Ising model on the stuffed kagome lattice, with J₁, J₁′, J₂ and J₃

The infinite stuffed kagome lattice consists of the integer points (x, y), of type A where x and y are both even and B elsewhere, with metric R² = x² + xy + y². Each site has a spin σ = ±1, and H = Σ J σᵢσⱼ, counting each pair once, with couplings labelled by symmetry class.

class | R² | example | pairs per site
1 | 1 | (0,0) to (1,0), A–B | 3/2
1′ | 1 | (1,0) to (0,1), B–B | 3/2
2 | 3 | (0,0) to (1,1), A–B | 3/2
3 | 4 | (0,1) to (2,1), B–B, ends share no class-1 neighbours | 3/2

Bound the ground-state energy per site, E₀, for (J₁, J₁′, J₂, J₃) = (5, 5, 2, 1), (−8, 5, −2, 1), (2, 1, −1, 1), (4, 1, −3, 1) and (−10, 7, 6, 5).

With spatial averages C = ⟨σᵢσⱼ⟩, the energy per site is E = (3/2)J₁C₁ + (3/2)J₁′C₁′ + (3/2)J₂C₂ + (3/2)J₃C₃. An inequality that holds in every state of a small cluster can be averaged over all the cluster's symmetry images. That makes it a linear constraint on these moments in any configuration, periodic or not. Below, a, b, c, … are the values on a cluster's sites, in order, and brackets give the classes of their pairs. Each step adds a constraint that the last optimum violates, and minimizes E again. The steps were picked from a wider search, with the final certificate known.

For (5, 5, 2, 1), E = (15/2)C₁ + (15/2)C₁′ + 3C₂ + (3/2)C₃. Term by term, E ≥ −39/2 at the moments (C₁, C₁′, C₂, C₃) = (−1, −1, −1, −1).
On the equilateral triangle a (0,0), b (1,0), c (0,1) [ab, ac in class 1; bc in 1′], ⟨(a+b+c)²⟩ = 3 + 4C₁ + 2C₁′ ≥ 1, as the sum is odd, so L₁ = 1 + 2C₁ + C₁′ ≥ 0. It was −2 at the last optimum; now linear programming gives E ≥ −12 at (0, −1, −1, −1).
On the straight row a (0,1), b (1,1), c (2,1) [ab, bc in 1′; ac in 3], (a+b+c)² ≥ 1 gives L₂ = 1 + 2C₁′ + C₃ ≥ 0. It was −2; now E ≥ −9 at (0, −1, −1, 1).
On (0,0), (1,0), (1,1) [ab in 1; bc in 1′; ac in 2], (a+b+c)² ≥ 1 gives L₃ = 1 + C₁ + C₁′ + C₂ ≥ 0. It was −1; now E ≥ −27/4 at (−1/2, 0, −1/2, −1).
On (0,0), (−2,1), (0,1) [ac in 1; ab in 2; bc in 3], (a+b+c)² ≥ 1 gives L₄ = 1 + C₁ + C₂ + C₃ ≥ 0. It was −1; now E ≥ −13/2 at (−1/3, −1/3, −1/3, −1/3).
The certificate is E + 13/2 = (9/4)L₁ + (5/4)L₂ + (11/4)L₃ + (1/4)L₄, in which no term is negative. From above, a search of periodic cells suggests σ = −1 only at (1,0), (0,1), (2,1), (3,1), (1,2), (1,3), with periods (2,2), (−2,4) (12-site √3×√3 cell). Per cell 12 of 18, 12 of 18, 12 of 18 and 12 of 18 pairs are antiparallel, which matches the optimum, so E₀ = −13/2.
Relative to the ordering energy (a uniformly random configuration’s energy minus this one’s), 13/2, the gap went 200%, 85%, 38%, 3.8%, 0, and dropping one constraint reopens it to 62% (L₁), 38% (L₂), 38% (L₃) or 3.8% (L₄). For general couplings the multipliers are (3J₁ − 3J₂)/4 on L₁, (2J₁′ + 2J₃ − J₁ − J₂)/4 on L₂, (2J₁′ + 5J₂ − J₁ − 4J₃)/4 on L₃ and (J₁ − 2J₁′ + J₂ + 4J₃)/4 on L₄. Varying J₃ alone, the proof holds for 3/4 ≤ J₃ ≤ 15/4. Above 15/4 the structure is beaten by σ = −1 only at (0,0), (1,1), (2,1), (1,2), (3,2), (2,3), (3,3), with periods (4,0), (0,4) (16-site 2×2 cell), with moments (−1/2, 0, 1/2, −1).

For (−8, 5, −2, 1), E = −12C₁ + (15/2)C₁′ − 3C₂ + (3/2)C₃. With L₁ to L₄, E ≥ −21 at (1, −1, 1, 1).
On the sites of L₁, (b+c−a)² ≥ 1 gives L₅ = 1 − 2C₁ + C₁′ ≥ 0. It was −2; now E ≥ −21/2 at (1/2, 0, 1, −1).
On the sites of L₃, (b+c−a)² ≥ 1 gives L₆ = 1 − C₁ + C₁′ − C₂ ≥ 0. It was −1/2; now E ≥ −9 at (1, 1, 1, −1).
On the sites of L₄, (b+c−a)² ≥ 1 gives L₇ = 1 − C₁ − C₂ + C₃ ≥ 0. It was −2; now E ≥ −8 at (1/3, −1/3, 1/3, −1/3).
The certificate is E + 8 = (1/2)L₂ + (9/2)L₅ + 2L₆ + L₇. Take σ = +1 only at (0,1), (3,1), (1,2), with periods (2,2), (−2,4) (12-site √3×√3 cell). Per cell 6 of 18, 12 of 18, 6 of 18 and 12 of 18 pairs are antiparallel, which matches the optimum, so E₀ = −8.
Relative to the ordering energy, 8, the gap went 163%, 31%, 13%, 0, and dropping one constraint reopens it to 13% (L₂), 88% (L₅), 20% (L₆) or 13% (L₇). As C₁ = 1/3 + (1/6)L₂ − (1/2)L₅ + (1/6)L₆ − (1/6)L₇, any configuration within ε of E₀ has 1/3 − (1/6)ε ≤ C₁ ≤ 1/3 + (1/3)ε.

For (2, 1, −1, 1), E = 3C₁ + (3/2)C₁′ − (3/2)C₂ + (3/2)C₃. With L₁ to L₇, E ≥ −9/2 at (−1, 1, 1, −1).
On the sites of L₃, (a+b−c)² ≥ 1 gives L₈ = 1 + C₁ − C₁′ − C₂ ≥ 0. It was −2; now E ≥ −15/4 at (−1/2, 0, 1/2, −1).
The certificate is E + 15/4 = (3/4)L₁ + (9/8)L₂ + (3/2)L₈ + (3/8)(1 + C₃). Take σ = −1 only at (0,0), (1,1), (2,1), (1,2), (3,2), (2,3), (3,3), with periods (4,0), (0,4) (16-site 2×2 cell). Per cell 18 of 24, 12 of 24, 6 of 24 and 24 of 24 pairs are antiparallel, which matches the optimum, so E₀ = −15/4.
Relative to the ordering energy, 15/4, the gap went 20%, 0, and dropping one constraint reopens it to 20% (L₁) or 20% (L₈). Dropping just L₂ costs nothing. The simpler choice of σ = −1 only where x − y ≡ 0 mod 3 (12-site √3×√3 cell) has moments (−1/3, −1/3, 1, −1/3), so the certificate's nonzero term is 1 + C₃ = 2/3, and it lies (3/8)·(2/3) = 1/4 above the lower bound.

For (4, 1, −3, 1), E = 6C₁ + (3/2)C₁′ − (9/2)C₂ + (3/2)C₃. With L₁ to L₈, E ≥ −15/2 at (−1/3, −1/3, 1, −1/3).
The certificate is E + 15/2 = (3/2)L₁ + (3/2)L₂ + 3L₈ + (3/2)(1 − C₂). Take σ = −1 only where x − y ≡ 0 mod 3 (12-site √3×√3 cell). Per cell 12 of 18, 12 of 18, 0 of 18 and 12 of 18 pairs are antiparallel, which matches the optimum, so E₀ = −15/2.
Relative to the ordering energy, 15/2, dropping one constraint reopens the gap to 40% (L₁) or 40% (L₈). Dropping just L₂ costs nothing. For general couplings the multipliers are (J₁ + J₁′ − 2J₃)/2 on L₁, 3J₃/2 on L₂, (J₁ − 2J₁′ + 4J₃)/2 on L₈ and (2J₁′ − J₁ − 3J₂ − 4J₃)/2 on (1 − C₂). Varying J₃ alone, the proof holds for 0 ≤ J₃ ≤ 7/4. Above 7/4 the structure is beaten by σ = −1 only at (0,0), (1,1), (2,1), (1,2), (3,2), (2,3), (3,3), with periods (4,0), (0,4) (16-site 2×2 cell), with moments (−1/2, 0, 1/2, −1).

For (−10, 7, 6, 5), E = −15C₁ + (21/2)C₁′ + 9C₂ + (15/2)C₃. With L₁ to L₈, E ≥ −21 at (1, 1, −1, −1).
On the sites of L₃, (a−b+c)² ≥ 1 gives L₉ = 1 − C₁ − C₁′ + C₂ ≥ 0. It was −2; now E ≥ −20 at (1/3, −1/3, −1, −1/3).
The certificate is E + 20 = (15/2)L₄ + 11L₅ + (1/2)L₉ + (1 + C₂). Take σ = +1 only at (0,0), (0,1), (3,1), (0,2), (1,2), with periods (2,2), (−2,4) (12-site √3×√3 cell). Per cell 6 of 18, 12 of 18, 18 of 18 and 12 of 18 pairs are antiparallel, which matches the optimum, so E₀ = −20.
Relative to the ordering energy, 20, the gap went 5.0%, 0, and dropping one constraint reopens it to 35% (L₅) or 5.0% (L₉). Dropping just L₄ costs nothing. As C₁′ = −1/3 + (1/3)L₅ − (2/3)L₉ + (2/3)(1 + C₂), any configuration within ε of E₀ has −1/3 − (4/3)ε ≤ C₁′ ≤ −1/3 + (2/3)ε.

The searches whose results were kept took under 0.01 s, with candidate clusters and inequalities already listed.